Is there a gap in a qubit chain with the moves 001 ↔ 011, 010 ↔ 111 and 100 ↔ 110?

Each site of an infinite chain has the states |0⟩, |1⟩, and H = Σhᵢ, where hᵢ acts on 3 consecutive sites as P₁ + P₂ + 3P₃ + P₄, with orthogonal projectors on
P₁: 2|001⟩ + |011⟩
P₂: |010⟩ − |111⟩
P₃: |100⟩ − |110⟩
P₄: |101⟩
Bound Δ, the infimum of the positive spectrum over all finite defects and domain walls between zero-energy states.

All bounds are rounded outwards (lower ones down, upper ones up). The percentage width comes from the printed bounds, as does the percentage after “at least”, which is rounded down.

Up to period 3, the repeating pattern on which no term acts is 0.

Upper bounds. H maps a finite defect in such patterns only to other shapes and positions of it, and any positive level among these is at least Δ (z is the Bloch phase per step, tried at ±1). A search of hundreds of defects for low levels gave this example:
- …000 1000101 000… reaches more than 1000 shapes. Keeping 3, 10, 40, 200, 1000 of them, always adding the narrowest neighbour (widths up to 7, 7, 7, 9, 11), and minimizing ⟨H²⟩/⟨H⟩, which ignores zero modes, gives Δ ≤ 6.63, 1.097, 1.059, 1.044, 1.044, the last at z = −1.

On 4 sites, h₁+h₂ splits the strings on which it acts into connected classes:
the 9 strings connected to 0001: eigenvalues 0, 0.166, 0.359, 0.649, 1.32, …
0101 1010 1111: [[3,0,−1], [0,3,−1], [−1,−1,2]]/2, eigenvalues 1/2, 3/2, 2
1001 1011 1101: [[23,4,−15], [4,12,0], [−15,0,25]]/10, characteristic polynomial 10x³ − 60x² + 91x − 38, eigenvalues 0.713, 1.36, 3.93

On 5 sites, h₁+h₂+h₃ has these classes:
the 31 strings connected to 00001: eigenvalues 0.146, 0.348, 0.439, 0.597, …

A short certificate, checked exactly, is M = 0.35{h₁,h₂} + 0.25{h₂,h₃} + 0.4{h₃,h₄} + 0.3{h₁,h₃} + 0.7{h₂,h₄} + {h₁,h₄} + ΣᵢΣ_P aᵢ(P) g(P) Pᵢ ≥ 0, where h = Σg(P) P:
projector | g | a₁, a₂, a₃, a₄ | g − Σa
P₁ | 1 | 0.04, 0.1, 0.4, 0.11 | 0.35
P₂ | 1 | 0.15, 0.45, 0.4, −0.35 | 0.35
P₃ | 3 | 0.5, 1.08, 1, 0.07 | 0.35
P₄ | 1 | 0.55, 0.15, 0.2, −0.25 | 0.35
The anticommutators have total weight 1 at each distance up to 3, as in H², and farther terms commute and have products ≥ 0. So the translates of M add up to at most H² − 0.35H, and Δ ≥ 0.35.

Lower bounds. Let εₘ be the least nonzero level of m consecutive terms with open ends. Terms more than 2 apart commute, so their products are ≥ 0, and ‖h‖ ≤ 3. Squaring the block and adding its translates, as Knabe did, then gives Δ ≥ (mεₘ − 2² × 3)/(m − 2), which no length below makes positive. More flexibly, a semidefinite program makes Σᵢⱼhᵢhⱼ/(m − |i − j|) − γΣhᵢ/m + Y⊗1 − 1⊗Y ≥ 0 on the block, where Y acts on the excited states of m − 1 terms, within each class of strings that they connect. Over all translates Y cancels and only distant products are missing, so H² ≥ γH and Δ ≥ γ.
m | largest matrix | εₘ ≥ | in the class of | unknowns in Y | γ | seconds
3 | 31 | 0.1459 | 00001 | 48 | fails (≈ −0.060) | 0.03
4 | 63 | 0.1906 | 000001 | 496 | 0.958 | 0.2
5 | 127 | 0.2072 | 0000001 | 2016 | 1.005 | 2
6 | 255 | 0.2100 | 00000001 | 8128 | 1.027 | 83

What mattered at m = 4. Each version of that inequality is limited by a worst block state (uncertified), whose products at distance 0, 1, … add up to about the best γ, in units of its energy. With Y = 0 it has 17, 44, 34, 5% of its energy on successive terms, whereas Y forces equal shares.
version | % of its energy in the leading parts of h | products by distance | γ
Y = 0 | P₃: 75, P₂: 20, P₄: 3, P₁: 2 | 2.496, −3.008, 0.025, 0.080 | none
no products beyond distance 2 | P₂: 61, P₁: 26, P₃: 11, P₄: 2 | 1.211, −0.766, 0.343 | 0.788
full | P₂: 60, P₁: 27, P₃: 12, P₄: 1 | 1.234, −0.853, 0.444, 0.134 | 0.958

So 1.027 ≤ Δ ≤ 1.044, a width of 1.6% of the upper bound. The level ε₆ ≤ 0.2101, with 18, 37, 30, 11, 3, 1% of its energy on successive terms, lies at least 79% below Δ: the ends put it inside the bulk gap.